Does a sum of classical squares stay positive?

(a) On the line, with [x, p] = i, let H be the Weyl-ordered operator with the symbol h = (x² + p²)² + (x² − 1)². Prove or refute the claim H ≥ 0, and enclose E₀, the infimum of ⟨H⟩.
(b) As in (a), with h = (x² + p² − 2)² + (x² − 1)².

Bounds are rounded outwards (lower ones down, upper ones up). Gaps and percentages come from the rounded numbers as printed.

(a) Expanded, h = 2x⁴ + 2x²p² + p⁴ − 2x² + 1. Weyl ordering turns x²p² into px²p − 1/2. So H = p⁴ + 2px²p + 2x⁴ − 2x².

H is real, so take ψ real. Products are reduced by parts: ∫fψψ′ = −½∫f′ψ², ∫fψ′ψ″ = −½∫f′ψ′² and ∫fψψ″ = ∫(½f″ψ² − fψ′²).

The squares
  ‖ψ″ − x²ψ + (17/16)ψ‖² = ⟨p⁴ + 2px²p − (17/8)p² + x⁴ − (17/8)x² − 223/256⟩
  ‖x²ψ − (9/16)ψ‖² = ⟨x⁴ − (9/8)x² + 81/256⟩
  (17/8)‖ψ′ + (13/17)xψ‖² = ⟨(17/8)p² + (169/136)x² − 13/8⟩
  (1/136)‖xψ‖² = ⟨(1/136)x²⟩
add up to ⟨H − 279/128⟩, so E₀ ≥ 279/128 > 2.1796.

The state e^(−9x²/16) has ⟨p⁴⟩ = 243/256, ⟨px²p⟩ = 3/4, ⟨x⁴⟩ = 16/27 and ⟨x²⟩ = 4/9, so E₀ ≤ 243/256 + 3/2 + 32/27 − 8/9 = 18977/6912 < 2.7456.

The state (1 + x²/6)e^(−2x²/3) has ⟨p⁴⟩ = 716/873, ⟨px²p⟩ = 299/388, ⟨x⁴⟩ = 4059/6208 and ⟨x²⟩ = 367/776, so E₀ ≤ 716/873 + 299/194 + 4059/3104 − 367/388 = 76075/27936 < 2.7232.

So 2.1796 ≤ E₀ ≤ 2.7232, a gap of 20% of |E₀|. Numerically (uncertified) E₀ ≈ 2.72185. On the same scale the lower bound misses it by 20%, and the upper bounds 2.7456 and 2.7232 by 0.87% and 0.050%. The claim holds here. It can fail: the symbol x²p² gives px²p − 1/2, whose infimum is −1/4.

(b) Expanded, h = 2x⁴ + 2x²p² + p⁴ − 6x² − 4p² + 5. So H = p⁴ + 2px²p − 4p² + 2x⁴ − 6x² + 4.

The squares
  ‖ψ″ − x²ψ + 2ψ‖² = ⟨p⁴ + 2px²p − 4p² + x⁴ − 4x² + 2⟩
  ‖x²ψ − ψ‖² = ⟨x⁴ − 2x² + 1⟩
add up to ⟨H − 1⟩, so E₀ ≥ 1.

Mixing xψ′ into the squares does better:
  ‖ψ″ + (141/100)x²ψ + (219/100)xψ′ + (21/20)ψ‖² = ⟨p⁴ + (19761/10000)px²p − (429/100)p² + (19881/10000)x⁴ − (63027/10000)x² + 1623/1000⟩
  (119/10000)‖x²ψ + (121/119)xψ′ − (15/17)ψ‖² = ⟨(14641/1190000)px²p + (119/10000)x⁴ − (573/10000)x² + 339/17000⟩
  (69/5950)‖xψ′ + (7/69)ψ‖² = ⟨(69/5950)px²p − 31/29325⟩
  (29/100)‖ψ′ + (32/29)xψ‖² = ⟨(29/100)p² + (256/725)x² − 8/25⟩
  (1/145)‖xψ‖² = ⟨(1/145)x²⟩
These add up to ⟨H − 18479/6900⟩, so E₀ ≥ 18479/6900 > 2.6781.

The state e^(−3x²/5) has ⟨p⁴⟩ = 27/25, ⟨px²p⟩ = 3/4, ⟨p²⟩ = 3/5, ⟨x⁴⟩ = 25/48 and ⟨x²⟩ = 5/12, so E₀ ≤ 27/25 + 3/2 − 12/5 + 25/24 − 5/2 + 4 = 1633/600 < 2.7217.

The state (1 + x²/4)e^(−3x²/4) has ⟨p⁴⟩ = 273/304, ⟨px²p⟩ = 179/228, ⟨p²⟩ = 127/228, ⟨x⁴⟩ = 299/513 and ⟨x²⟩ = 77/171, so E₀ ≤ 273/304 + 179/114 − 127/57 + 598/513 − 154/57 + 4 = 22195/8208 < 2.7041.

So 2.6781 ≤ E₀ ≤ 2.7041, a gap of 0.96% of |E₀|. Numerically (uncertified) E₀ ≈ 2.70120. On the same scale the lower bounds 1.0000 and 2.6781 miss it by 63% and 0.86%, and the upper bounds 2.7217 and 2.7041 by 0.76% and 0.11%. The claim holds here.